Classical spins with compass and Kitaev terms on the simple cubic lattice, with J₁, K₁, J₂ and K₂

The infinite simple cubic lattice consists of the integer points (x, y, z), with metric R² = x² + y² + z². Each site has a classical unit vector S in three dimensions, and each pair of class 1 has the energy J₁ S·S′ + K₁(n·S)(n·S′) and each pair of class 2 has the energy J₂ S·S′ + K₂ S_γS′_γ. For the separation (x, y, z) from S to S′, n is the shortest integer vector along it, and γ is the axis on which n vanishes.

class | R² | example | pairs per site
1 | 1 | (0,0,0) to (1,0,0) | 3
2 | 2 | (0,0,0) to (1,1,0) | 6

Bound the ground-state energy per site, E₀, for (J₁, K₁, J₂, K₂) = (−2, −2, 1, 1), (−6, 2, 1, −2), (6, −4, 3, −2) and (−6, −3, −2, 2).

Lower bounds given as decimals are rounded down. Gaps come from the printed bounds.

The Luttinger–Tisza method relaxes |S| = 1 on every site to ⟨|S|²⟩ = 1 on average. The energy is then a quadratic form in Fourier modes, so E₀ ≥ min λ(k), where λ is the lowest eigenvalue of Λ = ½ Σ M e^(ik·r), summed over the separations r, with M the matrix of a bond S·MS′. Here k·r = ux + vy + wz. The nonzero upper entries are
Λ(x,x) = J₁(cos u + cos v + cos w) + K₁ cos u + 2J₂(cos u cos v + cos u cos w + cos v cos w) + 2K₂ cos v cos w
Λ(y,y) = J₁(cos u + cos v + cos w) + K₁ cos v + 2J₂(cos u cos v + cos u cos w + cos v cos w) + 2K₂ cos u cos w
Λ(z,z) = J₁(cos u + cos v + cos w) + K₁ cos w + 2J₂(cos u cos v + cos u cos w + cos v cos w) + 2K₂ cos u cos v

Symmetric points of the zone, with some exact eigenvalues, are:
k₁ = (0°, 0°, 0°): 3J₁ + K₁ + 6J₂ + 2K₂ (×3)
k₂ = (180°, 0°, 0°): J₁ + K₁ − 2J₂ − 2K₂ (×2), J₁ − K₁ − 2J₂ + 2K₂
k₃ = (180°, 180°, 0°): −J₁ − K₁ − 2J₂ − 2K₂ (×2), K₁ + 2K₂ − J₁ − 2J₂
k₄ = (180°, 180°, 180°): 6J₂ + 2K₂ − 3J₁ − K₁ (×3)

For (−2, −2, 1, 1), the largest singular value of M is 4 in class 1 and 2 in class 2, so term by term E₀ ≥ −3·4 − 6·2 = −24.
In floating point, λ = 0, −8, 0, 16 at the symmetric points. The least found is −8, at k₂. A grid of N steps along each reciprocal period misses at most B(2π/N)²/8, where B sums bounds on Λ's second derivatives in those phases. With B = 24, the grids N = 8, 64, 8192 (refined only where needed, in interval arithmetic) each have the least λ = −8, and so prove E₀ ≥ −9.9, −8.029, −8.0001, in 0.2 s.
Collinear spins with periods (1,0,0), (0,1,0), (0,0,2), pointing along [0,−1,0] at (0,0,0); [0,1,0] at (0,0,1), have energies per site, coupling by coupling, of (−2, −2, −2, −2) and E = −8. So −8.0001 ≤ E₀ ≤ −8. Relative to the size of the upper bound, the gaps were 200% (terms) and 0.0013% (Luttinger–Tisza, all from the grid and rounding).

For (−6, 2, 1, −2), the largest singular value of M is 6 in class 1 and 1 in class 2, so term by term E₀ ≥ −3·6 − 6·1 = −24.
Here λ = −14, −14, 2, 18 at the symmetric points. The least found is −14, at k₁ and k₂. With B = 30, the grids N = 8, 64, 2048 each have the least λ = −14, and so prove E₀ ≥ −16.4, −14.037, −14.0001, in 7 s.
Parallel spins along (1,0,0) have energies (−18, 2, 6, −4) and E = −14. So −14.0001 ≤ E₀ ≤ −14. The gaps were 71% (terms) and 0.00071% (Luttinger–Tisza, all from the grid and rounding).

For (6, −4, 3, −2), the largest singular value of M is 6 in class 1 and 3 in class 2, so term by term E₀ ≥ −3·6 − 6·3 = −36.
Here λ = 28, 0, −20, 0 at the symmetric points. The least found is −20, at k₃. With B = 42, the grids N = 8, 64, 8192 each have the least λ = −20, and so prove E₀ ≥ −23.3, −20.051, −20.0001, in 0.1 s.
Collinear spins with periods (1,0,0), (0,1,1), (0,1,−1), pointing along [1,0,0] at (0,0,0); [−1,0,0] at (0,1,0), have energies (−6, −4, −6, −4) and E = −20. So −20.0001 ≤ E₀ ≤ −20. The gaps were 80% (terms) and 0.00050% (Luttinger–Tisza, all from the grid and rounding).

For (−6, −3, −2, 2), the largest singular value of M is 9 in class 1 and 2 in class 2, so term by term E₀ ≥ −3·9 − 6·2 = −39.
Here λ = −29, −9, 9, 13 at the symmetric points. The least found is −29, at k₁. With B = 51, the grids N = 8, 64, 8192 each have the least λ = −29, and so prove E₀ ≥ −33.0, −29.062, −29.0001.
Parallel spins along (0,1,0) have energies (−18, −3, −12, 4) and E = −29. So −29.0001 ≤ E₀ ≤ −29. The gaps were 34% (terms) and 0.00034% (Luttinger–Tisza, all from the grid and rounding).